Casimir inequalities for the spin-(1, 3/2) Heisenberg ladder with second-neighbour leg bonds

Each cell n ∈ ℤ has spins aₙ and bₙ of lengths 1 and 3/2 (ħ = 1), and

H = Σₙ [aₙ·aₙ₊₁ + bₙ·bₙ₊₁ + aₙ·bₙ + aₙ·aₙ₊₂ + bₙ·bₙ₊₂].

Bound the ground-state energy per cell, e, in exact rationals by adding angular momenta.

Bounds are rounded outwards (lower ones down, upper ones up), but a fraction's decimal after ≈ is rounded to the nearest. The gap and percentages come from the printed bounds.

Averaged over n, let x = ⟨aₙ·aₙ₊₁⟩, y = ⟨bₙ·bₙ₊₁⟩, z = ⟨aₙ·bₙ⟩, u = ⟨aₙ·aₙ₊₂⟩ and v = ⟨bₙ·bₙ₊₂⟩, so that e = x + y + z + u + v. A block here is two groups of spins, with one coupling inside each and one between them. The pairs in a group of total length A add up to [A(A + 1) − Σs(s + 1)]/2, and groups of lengths A ≥ B have a scalar product in [−B(A + 1), AB]. A block's lowest level, averaged over its images under the lattice's symmetries, is a linear inequality on the means, and a linear program combines these.

Single bonds give x ≥ −2, y ≥ −15/4, z ≥ −5/2, u ≥ −2 and v ≥ −15/4, so e ≥ −2 − 15/4 − 5/2 − 2 − 15/4 = −14.

Blocks of three spins:
- (a₁ + a₂ + a₃)² ≥ 0 puts its three pairs' sum at or above (0 − 3×2)/2, so 2x + u ≥ −3 (the last optimum had −6).
- (b₁ + b₂ + b₃)² ≥ 3/4 (spin ½ or more) puts its three pairs' sum at or above (3/4 − 3×15/4)/2, so 2y + v ≥ −21/4 (was −45/4).
- a₁·(b₁ + a₃) ≥ −1×(5/2 + 1), so z + u ≥ −7/2 (was −9/2).
- b₃·(b₁ + a₃) ≥ −3/2×(5/2 + 1), so z + v ≥ −21/4 (was −25/4).
Then e = (1/2)(2x + u) + (1/2)(2y + v) + (1/2)(z + u) + (1/2)(z + v) ≥ −3/2 − 21/8 − 7/4 − 21/8 = −17/2 = −8.5. An optimal point is x = −1, y = −5/4, z = −5/2, u = −1, v = −11/4.

Blocks of four spins:
- With a₂ + a₃ of length 0, 1 or 2, 2 (a₁ + a₄)·(a₂ + a₃) + 3 a₂·a₃ is at least 0 − 6 = −6, −6 − 3 = −9 or −12 + 3 = −9, so 7x + 4u ≥ −9 (was −11).
- With b₂ + b₃ of length 0, 1, 2 or 3, (b₁ + b₄)·(b₂ + b₃) + 2 b₂·b₃ is at least 0 − 15/2 = −15/2, −4 − 11/2 = −19/2, −8 − 3/2 = −19/2 or −12 + 9/2 = −15/2, so 2y + v ≥ −19/4 (was −21/4).
- b₃·(b₁ + a₃ + b₅) ≥ −3/2×(4 + 1), so z + 2v ≥ −15/2 (was −8).
Then e = (1/7)(7x + 4u) + (1/2)(2y + v) + (9/28)z + (3/7)(z + u) + (1/4)(z + 2v) ≥ −9/7 − 19/8 − 45/56 − 3/2 − 15/8 = −439/56 ≈ −7.8393. An optimal point is x = −5/7, y = −9/8, z = −5/2, u = −1, v = −5/2. Such blocks of five or six gain nothing in x, y, z, u and v alone.

Bring in the uncoupled p = ⟨aₙ·bₙ₊₁ + bₙ·aₙ₊₁⟩/2, which must cancel in the end:
- With a₁ + b₂ + a₃ of length ½, 3/2, 5/2 or 7/2, 5 a₂·(a₁ + b₂ + a₃) + 2 (a₁·b₂ + a₁·a₃ + b₂·a₃) is at least −5 − 7 = −12, −25/2 − 4 = −33/2, −35/2 + 1 = −33/2 or −45/2 + 8 = −29/2, so 10x + 5z + 2u + 4p ≥ −33/2.
- a₃·(a₁ + b₃ + a₅) ≥ −1×(7/2 + 1), so z + 2u ≥ −9/2.
- With b₁ + b₃ of length 0, 1, 2 or 3, −2 a₂·(b₁ + b₃) + b₁·b₃ is at least 0 − 15/4 = −15/4, −2 − 11/4 = −19/4, −4 − 3/4 = −19/4 or −6 + 9/4 = −15/4, so v − 4p ≥ −19/4.
Then e = (15/178)(10x + 5z + 2u + 4p) + (2/89)(7x + 4u) + (1/2)(2y + v) + (33/89)(z + 2u) + (37/178)(z + 2v) + (15/178)(v − 4p) ≥ −495/356 − 18/89 − 19/8 − 297/178 − 555/356 − 285/712 = −676/89 ≈ −7.5955. An optimal point is x = −52/89, y = −90/89, z = −182/89, u = −437/356, v = −971/356, p = 45/89.

Bring in the uncoupled q = ⟨aₙ·bₙ₊₂ + bₙ·aₙ₊₂⟩/2, r = ⟨bₙ·bₙ₊₃⟩ and t = ⟨bₙ·bₙ₊₄⟩, which must cancel in the end:
- With b₁ + a₂ + a₃ of length ½, 3/2, 5/2 or 7/2, 7 a₁·(b₁ + a₂ + a₃) + 2 (b₁·a₂ + b₁·a₃ + a₂·a₃) is at least −7 − 7 = −14, −35/2 − 4 = −43/2, −49/2 + 1 = −47/2 or −63/2 + 8 = −47/2, so 9x + 7z + 7u + 2p + 2q ≥ −47/2.
- With b₁ + b₂ + a₃ + b₄ + b₅ of length 0, 1, 2, 3, 4, 5, 6 or 7, 10 b₃·(b₁ + b₂ + a₃ + b₄ + b₅) + 3 (b₁·b₂ + b₁·a₃ + b₁·b₄ + b₁·b₅ + b₂·a₃ + b₂·b₄ + b₂·b₅ + a₃·b₄ + a₃·b₅ + b₄·b₅) is at least −51/2, −95/2, −123/2, −135/2, −141/2, −141/2, −135/2 or −123/2, so 26y + 10z + 23v + 6p + 6q + 6r + 3t ≥ −141/2.
- With b₁ + b₂ + b₄ + b₅ of length 0, 1, 2, 3, 4, 5 or 6, −4 a₃·(b₁ + b₂ + b₄ + b₅) + b₁·b₂ + b₁·b₄ + b₁·b₅ + b₂·b₄ + b₂·b₅ + b₄·b₅ is at least −15/2, −21/2, −25/2, −27/2, −27/2, −25/2 or −21/2, so 2y + v − 8p − 8q + 2r + t ≥ −27/2.
- With b₁ + b₂ of length 0, 1, 2 or 3, −2 b₅·(b₁ + b₂) + b₁·b₂ is at least 0 − 15/4 = −15/4, −3 − 11/4 = −23/4, −6 − 3/4 = −27/4 or −9 + 9/4 = −27/4, so y − 2r − 2t ≥ −27/4.
- With b₁ + a₃ + b₅ of length 0, 1, 2, 3 or 4, 8 b₃·(b₁ + a₃ + b₅) + 3 (b₁·a₃ + b₁·b₅ + a₃·b₅) is at least −57/4, −125/4, −165/4, −177/4 or −177/4, so 8z + 16v + 6q + 3t ≥ −177/4.
- With a₁ + a₃ of length 0, 1 or 2, −2 b₂·(a₁ + a₃) + 3 a₁·a₃ is at least 0 − 6 = −6, −3 − 3 = −6 or −6 + 3 = −3, so 3u − 4p ≥ −6.
- With b₁ + a₂ of length ½, 3/2 or 5/2, −5 b₄·(b₁ + a₂) + 3 b₁·a₂ is at least −15/4 − 15/2 = −45/4, −45/4 − 3 = −57/4 or −75/4 + 9/2 = −57/4, so 3p − 5q − 5r ≥ −57/4.
Then e = (7251/116618)(9x + 7z + 7u + 2p + 2q) + (7337/116618)(7x + 4u) + (18721/583090)(26y + 10z + 23v + 6p + 6q + 6r + 3t) + (22427/583090)(2y + v − 8p − 8q + 2r + t) + (5149/58309)(y − 2r − 2t) + (15411/116618)(z + 2u) + (813/58309)(8z + 16v + 6q + 3t) + (1897/116618)(3u − 4p) + (1084/58309)(3p − 5q − 5r) ≥ −340797/233236 − 66033/116618 − 2639661/1166180 − 605529/1166180 − 139023/233236 − 138699/233236 − 143901/233236 − 5691/58309 − 15447/58309 = −407019/58309 ≈ −6.9804.

All two-group blocks of up to six among nine consecutive spins (ordered a₁, b₁, a₂, …), with 13 unknowns, give e ≥ −6.7012 from 13 inequalities, a separate certificate that is not printed. The uncoupled p, q, r and t were picked with hindsight, by trying subsets of the means in this program's certificate.

From above, take products of blocks in which two groups at full length are coupled to their least total spin. The projection theorem gives the moments, and a bond between blocks has their product. Periods of 1, 2, 3 and 4 cells were searched.
- Single spins, repeated every four cells: point a₁, b₂, b₃, a₄ up and b₁, a₂, a₃, b₄ down. Then x = (−2×1 + 2×1)/4 = 0, y = (−2×9/4 + 2×9/4)/4 = 0, z = −3/2, u = −1 and v = −9/4, so e ≤ −19/4 = −4.75.
- Pairs: nothing lower was found.
- Up to four spins, repeated every four cells: couple a₁ + b₂ + a₄ (spin 7/2) with a₂ to total spin 5/2, pointing up, so that, for example, ⟨a₂·b₂⟩ = −27/14, ⟨a₁·a₂⟩ = −9/7, ⟨bᶻ₂⟩ = 135/98, ⟨aᶻ₁⟩ = 45/49 and ⟨aᶻ₂⟩ = −5/7; couple b₁ + a₃ + b₄ (spin 4) with b₃ to total spin 5/2, pointing down, so that, for example, ⟨a₃·b₃⟩ = −15/8, ⟨b₁·b₃⟩ = −45/16, ⟨aᶻ₃⟩ = −25/28, ⟨bᶻ₁⟩ = −75/56 and ⟨bᶻ₃⟩ = 15/14. Then x = (−9/7 + 125/196 − 1125/1372 + 2025/2401)/4 = −2999/19208, y = (−10125/5488 + 2025/1372 − 45/16 + 5625/3136)/4 = −30465/87808, z = (−2×3375/2744 − 27/14 − 15/8)/4 = −17187/10976, u = (−2×1125/1372 − 9/7 − 225/343)/4 = −351/392 and v = (−45/16 − 2×10125/5488 − 1125/784)/4 = −5445/2744, so e ≤ −3041743/614656 ≈ −4.9487.

Numerically, locally translation-invariant density matrices on 7 spins certify e ≥ −6.928 (3 s for the best cluster tried), and a matrix-product state of bond dimension 32 certifies e ≤ −5.986 (2 s). The gap between the rational bounds −6.7012 (from all two-group blocks) and −3041743/614656 is 1.75, about 29% of |e| ≈ 5.986.

The matrix-product state has x = −0.320, y = −0.681, z = −1.864, u = −0.964, v = −2.158, p = 0.368, q = 1.201, r = 1.299 and t = 0.981 (uncertified). Its excess over −407019/58309, which includes its own error, is the sum of each inequality's slack times its multiplier:

inequality | slack | multiplier | product
9x + 7z + 7u + 2p + 2q ≥ −47/2 | 3.962 | 7251/116618 | 0.246
7x + 4u ≥ −9 | 2.904 | 7337/116618 | 0.183
26y + 10z + 23v + 6p + 6q + 6r + 3t ≥ −141/2 | 4.671 | 18721/583090 | 0.150
2y + v − 8p − 8q + 2r + t ≥ −27/2 | 1.007 | 22427/583090 | 0.039
y − 2r − 2t ≥ −27/4 | 1.509 | 5149/58309 | 0.133
z + 2u ≥ −9/2 | 0.708 | 15411/116618 | 0.094
8z + 16v + 6q + 3t ≥ −177/4 | 4.959 | 813/58309 | 0.069
3u − 4p ≥ −6 | 1.636 | 1897/116618 | 0.027
3p − 5q − 5r ≥ −57/4 | 2.854 | 1084/58309 | 0.053

These products, from the rounded means, add up to 0.994.

With coupling J on the v bonds, e = x + y + z + u + Jv. Keep to coupled pairs. Other blocks then matter too:
- With b₁ + b₃ of length 0, 1, 2 or 3, 2 b₂·(b₁ + b₃) + b₁·b₃ is at least 0 − 15/4 = −15/4, −5 − 11/4 = −31/4, −9 − 3/4 = −39/4 or −12 + 9/4 = −39/4, so 4y + v ≥ −39/4.
- b₂·(b₁ + a₂ + b₃) ≥ −3/2×(4 + 1), so 2y + z ≥ −15/2.
- b₃·(b₁ + b₅) ≥ −3/2×(3 + 1), so v ≥ −3.

J | optimal x, y, z, u, v | e ≥
0 to 1/2 | −5/7, −5/2, −5/2, −1, 1/4 | −47/7 + (1/4)J
1/2 to 29/14 | −5/7, −9/8, −5/2, −1, −5/2 | −299/56 − (5/2)J
29/14 to 4 | −3/7, −7/8, −3/2, −3/2, −3 | −241/56 − 3J